An electron in a layer with a magnetic field: hypervirial bounds

In effective atomic units, H = −½ d²/dz² + 0.03125(z − 2)² acts in the 1D continuum region 0 < z < 4, with ψ = 0 on both walls. A magnetic field B = 0.25 lies in the plane of the walls, and the momentum along them centres its parabola at z = 2. Use moments of the density to locate E, the lowest level, and its force on the wall at z = R = 4, meaning −∂E/∂R at fixed potential.

Bounds, including intermediate ones, are rounded outwards (lower ones down, upper ones up), and the e at which the search starts is rounded down. Gaps come from the printed numbers.

With z = 4x and e = 32E, u = ψ obeys −u″ + Qu = eu, where Q = 4 − 16x + 16x². Let ∫u² dx = 1 and w = u′(1)². For g(0) = 0, the commutator with g∂ + ∂g gives ⟨Dg⟩ = g(1)w, where Dg = ½g‴ + 2(e − Q)g′ − Q′g. So
  g = x: w = 2e − 8 + 48⟨x⟩ − 64⟨x²⟩
  g = x²: w = 4e⟨x⟩ − 16⟨x⟩ + 80⟨x²⟩ − 96⟨x³⟩
  g = x³: w = 6e⟨x²⟩ + 3 − 24⟨x²⟩ + 112⟨x³⟩ − 128⟨x⁴⟩
  g = x⁴: w = 8e⟨x³⟩ + 12⟨x⟩ − 32⟨x³⟩ + 144⟨x⁴⟩ − 160⟨x⁵⟩
  g = x⁵: w = 10e⟨x⁴⟩ + 30⟨x²⟩ − 40⟨x⁴⟩ + 176⟨x⁵⟩ − 192⟨x⁶⟩
  g = x⁶: w = 12e⟨x⁵⟩ + 60⟨x³⟩ − 48⟨x⁵⟩ + 208⟨x⁶⟩ − 224⟨x⁷⟩
  g = x⁷: w = 14e⟨x⁶⟩ + 105⟨x⁴⟩ − 56⟨x⁶⟩ + 240⟨x⁷⟩ − 256⟨x⁸⟩
  g = x⁸: w = 16e⟨x⁷⟩ + 168⟨x⁵⟩ − 64⟨x⁷⟩ + 272⟨x⁸⟩ − 288⟨x⁹⟩
If Dg > 0 inside and g(1) ≤ 0, the two sides have opposite signs, so no level has that e. Dg is linear in e, so checking two energies excludes all between. The windows below are placed knowing the levels, from local-energy bounds.

Since 0.125 − 0.125z + 0.03125z² ≥ 0, and the lowest level without it is at least 0.3084, E ≥ 0.3084. The search therefore starts at e = 9.

g = 2x − 3x² + x³ − 33x⁴ + 85x⁵ − 74x⁶ + 22x⁷ has g(1) = 0 and
  Dg = e(4 − 12x + 6x² − 264x³ + 850x⁴ − 888x⁵ + 308x⁶) − 13 − 252x + 2158x² − 2984x³ − 5970x⁴ + 23792x⁵ − 32944x⁶ + 21856x⁷ − 5632x⁸.
At e = 9 that is 23 − 360x + 2212x² − 5360x³ + 1680x⁴ + 15800x⁵ − 30172x⁶ + 21856x⁷ − 5632x⁸, which stays above 0.59 on 0 < x < 1, coming closest near x = 0.75.
At e = 9.5 that is 25 − 366x + 2215x² − 5492x³ + 2105x⁴ + 15356x⁵ − 30018x⁶ + 21856x⁷ − 5632x⁸, which stays above 0.1 on 0 < x < 1, coming closest near x = 0.57.
This excludes 9 ≤ e ≤ 9.5.

g = 85x − 139x² + 342x³ − 2294x⁴ + 4461x⁵ − 3136x⁶ + 508x⁷ + 173x⁸ has g(1) = 0 and
  Dg = e(170 − 556x + 2052x² − 18352x³ + 44610x⁴ − 37632x⁵ + 7112x⁶ + 2768x⁷) + 346 − 21224x + 109062x² − 63104x³ − 499212x⁴ + 1331768x⁵ − 1537248x⁶ + 813312x⁷ − 82992x⁸ − 49824x⁹.
At e = 9.5 that is 1961 − 26506x + 128556x² − 237448x³ − 75417x⁴ + 974264x⁵ − 1469684x⁶ + 839608x⁷ − 82992x⁸ − 49824x⁹, which stays above 2.3 on 0 < x < 1, coming closest near x = 0.23.
At e = 10 that is 2046 − 26784x + 129582x² − 246624x³ − 53112x⁴ + 955448x⁵ − 1466128x⁶ + 840992x⁷ − 82992x⁸ − 49824x⁹, which stays above 0.24 on 0 < x < 1, coming closest near x = 0.50.
This excludes 9.5 ≤ e ≤ 10.

g = −2x² + x³ + 25x⁴ − 59x⁵ + 49x⁶ − 14x⁷ has g(1) = 0 and
  Dg = e(−8x + 6x² + 200x³ − 590x⁴ + 588x⁵ − 196x⁶) + 3 + 332x − 1954x² + 2444x³ + 4362x⁴ − 16736x⁵ + 22304x⁶ − 14336x⁷ + 3584x⁸.
At e = 15 that is 3 + 212x − 1864x² + 5444x³ − 4488x⁴ − 7916x⁵ + 19364x⁶ − 14336x⁷ + 3584x⁸, which stays above 0.16 on 0 < x < 1, coming closest near x = 0.43.
At e = 25 that is 3 + 132x − 1804x² + 7444x³ − 10388x⁴ − 2036x⁵ + 17404x⁶ − 14336x⁷ + 3584x⁸, which stays above 0.22 on 0 < x < 1, coming closest near x = 0.23.
This excludes 15 ≤ e ≤ 25.

Local-energy bounds show that the lowest level is the only one between e = 10 and 15, with the next Δ ≈ 30.2 higher. For each degree of g, linear programs extend chains of excluded windows inwards from those two values until the steps become small, each aimed part of the way to the known level and checked exactly. On what is left, any g with g(1) = 1 puts w between the extremes of Dg.
degree | new windows | e ≥ | e ≤ | gap/Δ | w ≥ | w ≤ | seconds
4 | 0 | 10.0 | 15.0 | 0.17 | 17 | 28 | 0.06
6 | 0 | 10.0 | 15.0 | 0.17 | 17.9 | 27.1 | 0.08
8 | 7 | 10.0 | 11.3 | 0.043 | 18.1 | 20.3 | 0.2
10 | 11 | 10.325 | 10.420 | 0.0031 | 18.61 | 18.78 | 0.3
12 | 13 | 10.3855 | 10.3918 | 2.1e-4 | 18.717 | 18.729 | 0.4
14 | 14 | 10.38746 | 10.38781 | 1.2e-5 | 18.72124 | 18.72185 | 0.6
The best of these give 0.324608 ≤ E ≤ 0.324620, and the force w/(2R³) = w/128 lies between 0.1462596 and 0.1462645.

The eigenfunction has e ≈ 10.39, ⟨x⟩ ≈ 0.5000 and ⟨x²⟩ ≈ 0.2821 (uncertified), so the first relation reads w ≈ 20.78 − 8.00 + 24.00 − 18.05 ≈ 18.7.